The order of the low levels of CH₂⁶⁺ (line with spacings R and 2R, R = 1 bohr)

Two electrons move in the continuum around fixed nuclei: C, H(1) and H(2) lie on a line in that order, with spacings R and 2R, where R = 1. In atomic units Ĥ = h₁ + h₂ + 1/r₁₂, with h = −∇²/2 − 6/r_C − 1/r_H(1) − 1/r_H(2). Energies omit the nuclear repulsion, 6/1 + 1/2 + 6/3 = 8.5. The point group is C∞v, of whose rotations about the z axis only multiples of 45° are used to sort the states. Levels are numbered 1¹Σ⁺, 2¹Σ⁺, … in each sector. How much of their order can be proved?

Bounds are rounded outwards (lower ones down, upper ones up). Gaps come from the printed numbers.

The states of h below −1.53 are counted by the eigenvalues above 1 of its Birman–Schwinger kernel. Expanding that in 1950 Sturmians, with a bound on the rest, shows that eigenvalue number 31 is at most 0.988, so there are only 30: 10×σ + 6×π + 3×δ + φ. Gaussian orbitals |i⟩ approximate those, and 6×σ + 3×π + δ more allow for correlation. Bounds on their residuals prove h ≥ Σ eᵢ|i⟩⟨i| − 1.53(1 − P), where P projects on all 44. These are the main ones used below, with their radius about the centre of charge, their mean inverse distance from each kind of centre (which shows where they sit) and their e:

orbital | √⟨r²⟩ | ⟨1/r_C⟩ | ⟨1/r_H(1)⟩ | ⟨1/r_H(2)⟩ | e
1σ | 0.574 | 6.00 | 1.00 | 0.33 | −19.342
2σ | 0.754 | 1.49 | 1.74 | 0.42 | −6.464
1π | 0.983 | 1.54 | 0.89 | 0.34 | −5.701
3σ | 1.29 | 1.54 | 0.66 | 0.29 | −5.438
4σ | 1.6 | 0.81 | 1.05 | 0.68 | −3.583
2π | 1.6 | 0.76 | 0.81 | 0.42 | −3.141
5σ | 1.9 | 0.70 | 0.83 | 0.41 | −3.070
1δ | 1.7 | 0.73 | 0.63 | 0.32 | −2.902
3π | 2.1 | 0.72 | 0.52 | 0.27 | −2.764

Without repulsion a configuration has its bare energy, the sum of its e. A state with an electron outside P is only known to lie above −19.342 − 1.53 = −20.872, a ceiling on every bound from these orbitals. Bazley's projection restores part of the repulsion: by Cauchy–Schwarz, 1/r₁₂ is at least the operator that is (Q r₁₂ Q)⁻¹ on a set Q of configurations and 0 elsewhere, so that replacement lowers every level. Here Q holds all 1936 products, and the true Ĥ in the same space gives upper bounds (34 s). Each gap is relative to the level's distance below the one-electron ion at −19.336.

level | leading configuration (uncertified) | its bare energy | lower | upper | gap
1¹Σ⁺ | (1σ)² 99% | −19.342 − 19.342 = −38.684 | −35.325 | −35.070 | 1.6%
1³Σ⁺ | 1σ 2σ 97% | −19.342 − 6.464 = −25.806 | −24.612 | −24.595 | 0.32%
2¹Σ⁺ | 1σ 2σ 96% | −19.342 − 6.464 = −25.806 | −24.473 | −24.428 | 0.88%
1³Π | 1σ 1π 97% | −19.342 − 5.701 = −25.043 | −23.742 | −23.722 | 0.46%
1¹Π | 1σ 1π 96% | −19.342 − 5.701 = −25.043 | −23.622 | −23.579 | 1.0%
2³Σ⁺ | 1σ 3σ 97% | −19.342 − 5.438 = −24.780 | −23.599 | −23.581 | 0.42%
3¹Σ⁺ | 1σ 3σ 95% | −19.342 − 5.438 = −24.780 | −23.447 | −23.399 | 1.2%
3³Σ⁺ | 1σ 4σ 89% | −19.342 − 3.583 = −22.925 | −22.261 | −22.243 | 0.62%
4¹Σ⁺ | 1σ 4σ 86% | −19.342 − 3.583 = −22.925 | −22.226 | −22.198 | 0.98%
2³Π | 1σ 2π 94% | −19.342 − 3.141 = −22.483 | −21.799 | −21.774 | 1.0%
2¹Π | 1σ 2π 93% | −19.342 − 3.141 = −22.483 | −21.784 | −21.755 | 1.2%
4³Σ⁺ | 1σ 5σ 93% | −19.342 − 3.070 = −22.412 | −21.760 | −21.735 | 1.0%
5¹Σ⁺ | 1σ 5σ 93% | −19.342 − 3.070 = −22.412 | −21.752 | −21.723 | 1.2%
1³Δ | 1σ 1δ 96% | −19.342 − 2.902 = −22.244 | −21.575 | −21.550 | 1.1%
1¹Δ | 1σ 1δ 96% | −19.342 − 2.902 = −22.244 | −21.573 | −21.548 | 1.1%
3³Π | 1σ 3π 94% | −19.342 − 2.764 = −22.106 | −21.471 | −21.451 | 0.95%
3¹Π | 1σ 3π 91% | −19.342 − 2.764 = −22.106 | −21.447 | −21.419 | 1.3%

The same calculation puts every other level at −21.396 or above, so exactly 5·1 + 4·2 + 4·3 + 4·6 = 49 states lie lower, counting each level's spin and spatial degeneracy. The proved order is 1¹Σ⁺ < 1³Σ⁺ < 2¹Σ⁺ < 1³Π < {1¹Π, 2³Σ⁺} < 3¹Σ⁺ < 3³Σ⁺ < 4¹Σ⁺ < {2³Π, 2¹Π, 4³Σ⁺, 5¹Σ⁺} < {1³Δ, 1¹Δ} < 3³Π < 3¹Π, with chains of overlapping enclosures in braces. Within braces, 2³Π lies below 4³Σ⁺ and 5¹Σ⁺; 2¹Π lies below 5¹Σ⁺.

Separate Temple–Lehmann bounds with correlated Gaussians narrow 1¹Σ⁺ to [−35.0791292, −35.0791191], 1³Σ⁺ to [−24.597561, −24.596828] and 1³Π to [−23.72474, −23.72342].

Where one configuration makes up at least half of both a triplet and a singlet of the same symmetry, the best of these enclosures test Hund's rule. The means are those of the pure configuration in each spin:

configuration | levels | ⟨r₁₂⟩ | ⟨1/r₁₂⟩ | singlet − triplet | lower level
1σ 2σ | 1³Σ⁺, 2¹Σ⁺ | 0.943, 0.908 | 1.26, 1.48 | [0.123828, 0.169561] | triplet
1σ 1π | 1³Π, 1¹Π | 0.875, 0.827 | 1.38, 1.60 | [0.10142, 0.14574] | triplet
1σ 3σ | 2³Σ⁺, 3¹Σ⁺ | 0.966, 0.940 | 1.24, 1.49 | [0.134, 0.200] | triplet
1σ 4σ | 3³Σ⁺, 4¹Σ⁺ | 1.75, 1.75 | 0.746, 0.812 | [0.017, 0.063] | triplet
1σ 2π | 2³Π, 2¹Π | 1.64, 1.64 | 0.740, 0.765 | [−0.010, 0.044] | undecided
1σ 5σ | 4³Σ⁺, 5¹Σ⁺ | 1.81, 1.81 | 0.679, 0.698 | [−0.017, 0.037] | undecided
1σ 1δ | 1³Δ, 1¹Δ | 1.60, 1.60 | 0.728, 0.732 | [−0.023, 0.027] | undecided
1σ 3π | 3³Π, 3¹Π | 1.87, 1.86 | 0.682, 0.727 | [0.004, 0.052] | triplet